Is there a complete gap above band 3 of a centred rectangular lattice with plane group cm?

An atom in the infinite continuum has H = −∇² + V with

V = 2.5 cos x sin y + cos 3x cos y.

The coordinates are the phases bᵢ·r of the conventional cell's reciprocal basis, so ∇² = ∂x² + 1.5∂y², with energies in units of ħ²b₁²/2m. Reciprocal vectors G = (h, j) have integer entries with h + j even, and |G|² = h² + 1.5j². Bound Δ = min E₄(k) − max E₃(k), over the whole Brillouin zone of the primitive cell.

Bounds are rounded outwards (lower ones down, upper ones up), and squared distances are rounded up. Percentages and bounds on Δ come from the printed numbers, unless marked “before rounding” or “by slope”.

Term by term V ≥ −(2.5×1 + 1×1) = −3.5, and subdividing the cell proves V ≥ v = −2.7. Treated as separate oscillators (uncertified), the wells give Δ ≈ 2.3.

well at (in units of π) | per primitive cell | V | curvatures κ | quanta √(2κ) | lowest level
(0, 1.38) | 1 | −2.69 | 4.04, 5.66 | 2.84, 3.36 | 0.41

Symmetry and time reversal leave 1/4 of the zone, a quadrilateral with corners Γ = (0, 0), (1, 0), (1, 1/6) and (0, 5/6), where |k|² ≤ 25/24. Plane waves up to a cutoff give upper bounds. On the rest H(k) ≥ d(G) = (|G| − |k|max)² − 2.7. If every d exceeds 3.6, subtracting Σ V|G⟩⟨G|V/(d − 3.6) over them (Schur) gives a lower matrix, whose levels below 3.6 are lower bounds at every k. Where a coarse search puts the edges, the two matrices give:

G² up to | waves | least d | E₃ at Γ | E₄ at (1, 0)
6 | 9 | (√10 − 1.02)² − 2.7 ≈ 1.9 | ≤ 2.162, no lower bound | ≤ 2.430, no lower bound
16 | 23 | (√22 − 1.02)² − 2.7 ≈ 10.8 | [2.0791, 2.0871] | [2.3167, 2.3246]
38.5 | 51 | (√40 − 1.02)² − 2.7 ≈ 25.4 | [2.083986, 2.084004] | [2.319985, 2.320044]
74.5 | 99 | (√82.5 − 1.02)² − 2.7 ≈ 62.3 | [2.083993, 2.083994] | [2.319995, 2.319996]

With 99 waves, the symmetry points and corners show that Δ ≤ 2.32 − 2.083 = 0.237:

k | levels for V = 0 | lower bands, roughly | E₃ | E₄
Γ | 0, 5/2 (×4) | −0.59, 1.97 | [2.083, 2.084] | [2.427, 2.428]
(1/2, 1/2) | 5/8 (×2), 21/8 (×2) | −0.38, 0.83 | [2.074, 2.075] | [2.564, 2.565]
(1, 0) | 1 (×2), 3/2 (×2) | −0.19, 0.79 | [1.314, 1.315] | [2.319, 2.320]
(1, 1/6) | 25/24 (×3), 49/24 | −0.21, 0.83 | [1.278, 1.279] | [2.501, 2.502]

In between, use that H(k) − |k|² is affine in k. Cut the domain into six cells and freeze the three lowest states of each centre. Their top Ritz value is at least E₃ and convex in k, so the corners prove E₃ ≤ 2.354:

corners | top Ritz value there
Γ, (1/2, 1/12), (1/4, 1/4) | 2.232, 1.713, 2.247
Γ, (1/2, 1/2), (0, 5/6) | 2.354, 2.286, 1.444
Γ, (1, 0), (1/2, 1/12) | 2.322, 1.338, 1.619
(1/4, 1/4), (1/2, 1/12), (1/2, 1/2) | 2.227, 1.789, 2.257
(1/2, 1/12), (1, 0), (1, 1/6) | 1.651, 1.351, 1.316
(1/2, 1/12), (1, 1/6), (1/2, 1/2) | 1.751, 1.300, 2.298

For E₄, cut the domain afresh, and in each cell add to the lower matrix a large multiple of the projector on the centre's three lowest states. That has rank three, so the least eigenvalue μ is still at most E₄. For any point c, μ − |k − c|² is concave in k, so its least value at the corners bounds the whole cell. With rounded entries this gives E₄ ≥ 2.020:

corners | μ there | c | squared distance to c | least difference
Γ, (1/2, 0), (1/2, 1/12) | 2.237, 2.746, 2.761 | Γ | 0, 0.250, 0.261 | 2.237
Γ, (1/2, 1/12), (1/2, 1/2) | 2.236, 2.738, 2.492 | (0.15, 0.15) | 0.057, 0.130, 0.307 | 2.179
Γ, (1/2, 1/2), (0, 5/6) | 2.226, 2.393, 2.348 | (0, 0.37) | 0.206, 0.276, 0.323 | 2.020
(1/2, 0), (1, 0), (1/2, 1/12) | 2.737, 2.204, 2.759 | (1, 0) | 0.250, 0, 0.261 | 2.204
(1/2, 1/12), (1, 0), (1, 1/6) | 2.696, 2.261, 2.439 | (1, 0) | 0.261, 0, 0.042 | 2.261
(1/2, 1/12), (1, 1/6), (1/2, 1/2) | 2.657, 2.431, 2.364 | (0.71, 0.36) | 0.159, 0.141, 0.074 | 2.290

Conversely, E₃ ≥ 2.08399307 at Γ and E₄ ≤ 2.31999584 at (1, 0), so Δ ≤ 0.23600277. The slack is the distance to that, as a share of its size. Now bisect the worst cell repeatedly, each half keeping its parent's bound if that is better. Here the corner values and distances aren't rounded. For comparison, the last column uses only that √(E + 2.7) has slope at most 1 in k, with at least as many cells.

cells | max E₃ ≤ | min E₄ ≥ | Δ ≥ | slack | time | Δ ≥, by slope
2 + 2 | 3.344 | 1.740 | −1.604 | 780% | 40 ms | −5.737
6 + 6 | 2.354 | 2.023 | −0.331 | 240% | 0.2 s | −3.263
24 + 24 | 2.203 | 2.297 | 0.094 | 60% | 0.8 s | −1.140
100 + 100 | 2.0870 | 2.3199 | 0.2329 | 1.3% | 3.4 s | −0.219
400 + 100 | 2.08399308 | 2.31999581 | 0.23600273 | 1.7×10⁻⁵% | 6.2 s | 0.118

So 0.23600273 ≤ Δ ≤ 0.23600277, and the gap is complete. Before rounding, the cutoff's uncertainty in the two levels behind the upper bound makes up 72% of this interval. Discarding the cells whose bounds rule them out puts the maximum within 0.000032 of Γ and the minimum within 0.00013 of (1, 0), up to symmetry, so the gap is indirect. The oscillator estimate is about 9.7 times the gap.

The same proof at other depths gives:

V scaled by | max E₃ | min E₄ | Δ
0.25 | [2.596, 2.598] | [1.639, 1.640] | [−0.959, −0.956]
0.5 | [2.442, 2.443] | [1.876, 1.878] | [−0.567, −0.564]
0.75 | [2.268, 2.270] | [2.110, 2.111] | [−0.160, −0.157]
1 | [2.08399307, 2.08399308] | [2.31999581, 2.31999584] | [0.23600273, 0.23600277]

The gap opens between 0.75 and 1 times this depth.